Casimir bounds for a Heisenberg magnet on two fused hexagons

Site i has spin sᵢ and spin vector Sᵢ (ħ = 1). Enclose the lowest eigenvalue E₀ of
  (a) H = 2S₁·S₂ + 2S₁·S₆ + 2S₁·S₁₀ + 2S₂·S₃ + S₃·S₄ + 2S₄·S₅ + 2S₅·S₆ + 2S₆·S₇ + 2S₇·S₈ + S₈·S₉ + 2S₉·S₁₀, with spin 1/2 on sites 1, 2, 5, 6, 7 and 10; 5/2 on sites 3, 4, 8 and 9
  (b) H = S₁·S₂ + S₁·S₆ + S₁·S₁₀ + S₂·S₃ + S₃·S₄ + S₄·S₅ + S₅·S₆ + S₆·S₇ + S₇·S₈ + S₈·S₉ + S₉·S₁₀, with spin 1/2 on sites 1 and 6; 3/2 on sites 2, 3, 4, 5, 7, 8, 9 and 10
  (c) H = S₁·S₂ + S₁·S₆ + S₁·S₁₀ + 4S₂·S₃ + S₃·S₄ + 4S₄·S₅ + S₅·S₆ + S₆·S₇ + 4S₇·S₈ + S₈·S₉ + 4S₉·S₁₀, with all spins 3/2
  (d) H = S₁·S₂ + S₁·S₆ + S₁·S₁₀ + S₂·S₃ + S₃·S₄ + S₄·S₅ + S₅·S₆ + S₆·S₇ + S₇·S₈ + S₈·S₉ + S₉·S₁₀, with all spins 1

Bounds are rounded outwards (lower ones down, upper ones up). Percentages come from the rounded numbers as printed.

(a) Giving each term its own lowest eigenvalue, E₀ ≥ −39. Larger blocks can do better, and the addition of angular momenta solves some of them.

If the spins of two groups of sites add up to p ≥ q, the scalar product of their spin vectors is at least −q(p + 1). Allowing stars (a site with some of its neighbours), write H as the sum of the left sides in
  S₄·S₅ ≥ −(1/2)·(7/2) = −7/4
  S₉·S₁₀ ≥ −7/4
  S₁·(S₂ + S₆ + S₁₀) ≥ −(1/2)·(5/2) = −5/4
  S₂·(S₁ + S₃) ≥ −(1/2)·4 = −2
  S₃·(S₂ + S₄) ≥ −(5/2)·4 = −10
  S₅·(S₄ + S₆) ≥ −2
  S₆·(S₁ + S₅ + S₇) ≥ −5/4
  S₇·(S₆ + S₈) ≥ −2
  S₈·(S₇ + S₉) ≥ −10
  S₁₀·(S₁ + S₉) ≥ −2
The shared terms add up: 1 + 1 = 2 for S₄·S₅, S₉·S₁₀, S₁·S₂, S₁·S₆, S₁·S₁₀, S₂·S₃, S₅·S₆, S₆·S₇, S₇·S₈. So E₀ ≥ −34.

For an upper bound, take the state with
  S₃ + S₅ (spin 3) and S₂ + S₄ (spin 3) coupled to spin 0, with scalar product −12
  S₈ + S₁₀ (spin 3) and S₇ + S₉ (spin 3) coupled to spin 0, with scalar product −12
  the singlet S₁·S₆ = −3/4
In a group of sites at its largest spin p, Sᵢ acts as sᵢ/p times the group's spin, and an inner bond gives sᵢsⱼ. A bond between separate factors of the state gives ⟨Sᵢᶻ⟩⟨Sⱼᶻ⟩. This gives ⟨H⟩ = 2·(−3/4) + 2·(−5/3) − 25/3 + 2·(−5/3) + 2·(−5/3) − 25/3 + 2·(−5/3) = −63/2 = −31.5.

Hence −34 ≤ E₀ ≤ −31.5, a gap of 7.9% of the trial energy's depth below the spectrum's mean (at 0).

(b) Term by term, E₀ ≥ −113/4.

Allowing stars, write H as the sum of the left sides in
  S₂·(S₁ + S₃) ≥ −(3/2)·3 = −9/2
  S₄·(S₃ + S₅) ≥ −(3/2)·4 = −6
  S₆·(S₁ + S₅ + S₇) ≥ −(1/2)·(9/2) = −9/4
  S₈·(S₇ + S₉) ≥ −6
  S₁₀·(S₁ + S₉) ≥ −9/2
So E₀ ≥ −93/4 = −23.25.

For an upper bound, take the state with
  S₃ + S₅ (spin 3) and S₂ + S₄ (spin 3) coupled to spin 0, with scalar product −12
  S₆ + S₈ + S₁₀ (spin 7/2) and S₁ + S₇ + S₉ (spin 7/2) coupled to spin 0, with scalar product −63/4
This gives ⟨H⟩ = −9/28 − 27/28 − 3 − 3 − 3 − 27/28 − 81/28 − 81/28 − 81/28 = −279/14 ≤ −19.9285.

Hence −23.25 ≤ E₀ ≤ −19.9285, a gap of 17% of the trial energy's depth below the spectrum's mean (at 0).

(c) Term by term, E₀ ≥ −345/4.

Allowing stars, write H as the sum of the left sides in
  3S₂·S₃ ≥ −3·(3/2)·(5/2) = −45/4
  3S₄·S₅ ≥ −45/4
  2S₇·S₈ ≥ −2·(3/2)·(5/2) = −15/2
  4S₉·S₁₀ ≥ −4·(3/2)·(5/2) = −15
  S₁·(S₂ + S₆ + S₁₀) ≥ −(3/2)·(11/2) = −33/4
  S₃·(S₂ + S₄) ≥ −6
  S₅·(S₄ + S₆) ≥ −6
  S₇·(S₆ + S₈) ≥ −6
  S₈·(S₇ + S₉) ≥ −6
Here 3 + 1 = 4 for S₂·S₃, S₄·S₅; 2 + 1 + 1 = 4 for S₇·S₈. So E₀ ≥ −309/4 = −77.25.

For an upper bound, take the state with
  the singlets S₁·S₆ = S₂·S₃ = S₄·S₅ = S₇·S₈ = S₉·S₁₀ = −15/4
This gives ⟨H⟩ = −15/4 + 4·(−15/4) + 4·(−15/4) + 4·(−15/4) + 4·(−15/4) = −255/4 = −63.75.

Hence −77.25 ≤ E₀ ≤ −63.75, a gap of 21% of the trial energy's depth below the spectrum's mean (at 0).

(d) Term by term, E₀ ≥ −22.

Allowing stars, write H as the sum of the left sides in
  S₂·(S₁ + S₃) ≥ −1·3 = −3
  S₄·(S₃ + S₅) ≥ −3
  S₆·(S₁ + S₅ + S₇) ≥ −1·4 = −4
  S₈·(S₇ + S₉) ≥ −3
  S₁₀·(S₁ + S₉) ≥ −3
So E₀ ≥ −16.

For an upper bound, take the state with
  S₁ + S₅ + S₇ (spin 3) and S₆ coupled to spin 2 down, with scalar product −4 and ⟨S₁ᶻ⟩ = ⟨S₅ᶻ⟩ = ⟨S₇ᶻ⟩ = −8/9, ⟨S₆ᶻ⟩ = 2/3
  S₃ and S₂ + S₄ (spin 2) coupled to spin 1 up, with scalar product −3 and ⟨S₂ᶻ⟩ = ⟨S₄ᶻ⟩ = 3/4, ⟨S₃ᶻ⟩ = −1/2
  S₈ + S₁₀ (spin 2) and S₉ coupled to spin 1 up, with scalar product −3 and ⟨S₈ᶻ⟩ = ⟨S₁₀ᶻ⟩ = 3/4, ⟨S₉ᶻ⟩ = −1/2
The moments follow from a rule: if spins p and q are coupled to total spin S with Sᶻ = S, the first has the mean z component [S(S+1) + p(p+1) − q(q+1)]/(2S + 2). This gives ⟨H⟩ = (−8/9)·(3/4) − 4/3 + (−8/9)·(3/4) − 3/2 − 3/2 + (3/4)·(−8/9) − 4/3 − 4/3 + (−8/9)·(3/4) − 3/2 − 3/2 = −38/3 ≤ −12.6666.

Hence −16 ≤ E₀ ≤ −12.6666, a gap of 26% of the trial energy's depth below the spectrum's mean (at 0).